10 to 200 bosons with quartic springs with a core in one dimension

N identical bosons move in the one-dimensional continuum at zero total momentum, with H = Σpᵢ²/2m + Σv(rᵢⱼ) and
v(r) = r⁴ + 15 exp(−r²).
Units are ħ = m = 1. Bound ε, the ground-state energy divided by the number of pairs N(N − 1)/2, for N = 10, 25, 50 and 200.

Bounds are rounded outwards (lower ones down, upper ones up), as are the terms that add up to them. Percentages come from the printed numbers.

H is the sum over pairs of h = ap² + v with a = 2/N, so ε is at least h's lowest level (Hall–Post). Averaging over triples or quadruples instead needs the ground state of three or four bosons with ħ²/m = 3a/2 or 2a, which Temple's inequality can enclose. A real state also has a structure factor S(q) = 1 + (N − 1)⟨exp(iq·r)⟩ ≥ 0, which the pair problem ignores. Any φ with a positive Fourier transform makes use of it: Σφ(rᵢⱼ) ≥ −Nφ(0)/2, so ε is at least the lowest level of h − φ, less φ(0)/(N − 1). For φ = Σc exp(−(r/b)²) the condition is Σcb exp(−b²q²/4) > 0, which is checked for all q. Where S is negative, φ is fitted with up to two, four and six Gaussians, and a fit is shown only if it closes a further 1% of the gap. From above, a Gaussian in which r has variance s gives ε ≤ a/4s + 3 s² + 15/√(1 + 2s), and a Hartree state puts every particle in one even orbital of freer shape.

N = 10. At a = 0.2, ε ≥ 7.34. Three bosons could give at most 27.75/3, but no gain was certified. Four bosons could give at most 57.87/6, but no gain was certified. The lowest level of h has S(2.47) ≈ −6.47, which no real state can have. With φ = 22.5 exp(−(r/0.81)²) − 16.5 exp(−(r/1.1)²), ε ≥ 9.22 − 6/9 ≥ 8.55 (0.1 s). With φ = 38.8 exp(−(r/0.96)²) − 59.6 exp(−(r/1.4)²) + 30.5 exp(−(r/1.9)²) − 4.3 exp(−(r/2.7)²), ε ≥ 9.94 − 5.4/9 ≥ 9.34 (0.4 s). At s = 0.694, ε ≤ 0.08 + 11.16 = 11.24, and the Hartree state gives 10.72.

N = 25. At a = 0.08, ε ≥ 6.70. Three bosons could give at most 26.69/3, but no gain was certified. Four bosons could give at most 55.84/6, but no gain was certified. The lowest level of h has S(2.50) ≈ −20.4, which no real state can have. With φ = 23.8 exp(−(r/0.8)²) − 17.2 exp(−(r/1.1)²), ε ≥ 9.00 − 6.6/24 ≥ 8.72 (0.2 s). With φ = 38.7 exp(−(r/0.95)²) − 58.5 exp(−(r/1.4)²) + 29.5 exp(−(r/1.9)²) − 4 exp(−(r/2.7)²), ε ≥ 9.78 − 5.7/24 ≥ 9.54 (0.5 s). At s = 0.689, ε ≤ 0.03 + 11.16 = 11.19, and the Hartree state gives 10.58.

N = 50. At a = 0.04, ε ≥ 6.38. Three bosons could give at most 26.08/3, but no gain was certified. Four bosons could give at most 54.81/6, but no gain was certified. The lowest level of h has S(2.50) ≈ −44.2, which no real state can have. With φ = 24.2 exp(−(r/0.8)²) − 17.5 exp(−(r/1.1)²), ε ≥ 8.81 − 6.7/49 ≥ 8.67 (0.3 s). With φ = 38.4 exp(−(r/0.95)²) − 56.9 exp(−(r/1.4)²) + 27.9 exp(−(r/1.9)²) − 3.6 exp(−(r/2.7)²), ε ≥ 9.62 − 5.8/49 ≥ 9.50 (0.7 s). At s = 0.687, ε ≤ 0.02 + 11.16 = 11.18, and the Hartree state gives 10.51.

N = 200. At a = 0.01, ε ≥ 5.98. The lowest level of h has S(2.49) ≈ −190, which no real state can have. With φ = 24.5 exp(−(r/0.8)²) − 17.7 exp(−(r/1.1)²), ε ≥ 8.48 − 6.8/199 ≥ 8.44 (0.4 s). With φ = 37.6 exp(−(r/0.95)²) − 54.2 exp(−(r/1.4)²) + 25.6 exp(−(r/1.9)²) − 3 exp(−(r/2.7)²), ε ≥ 9.22 − 6/199 ≥ 9.18 (1.5 s). With five Gaussians, ε ≥ 9.43 − 5.7/199 ≥ 9.40 (2.1 s). At s = 0.686, ε ≤ 0.01 + 11.16 = 11.17, and the Hartree state gives 10.42.

Summary. The Hall–Post gap runs up to the Hartree bound, so it includes that state's own error. It is relative to the Hartree state's height above min v ≈ 5.59, and the next column gives the share of it that this step closes.
N | Hall–Post gap | φ | energy per particle
10 | 66% | 59% | [42.03, 48.24]
25 | 78% | 73% | [114.4, 127.0]
50 | 84% | 76% | [232.7, 257.5]
200 | 92% | 77% | [935.3, 1037]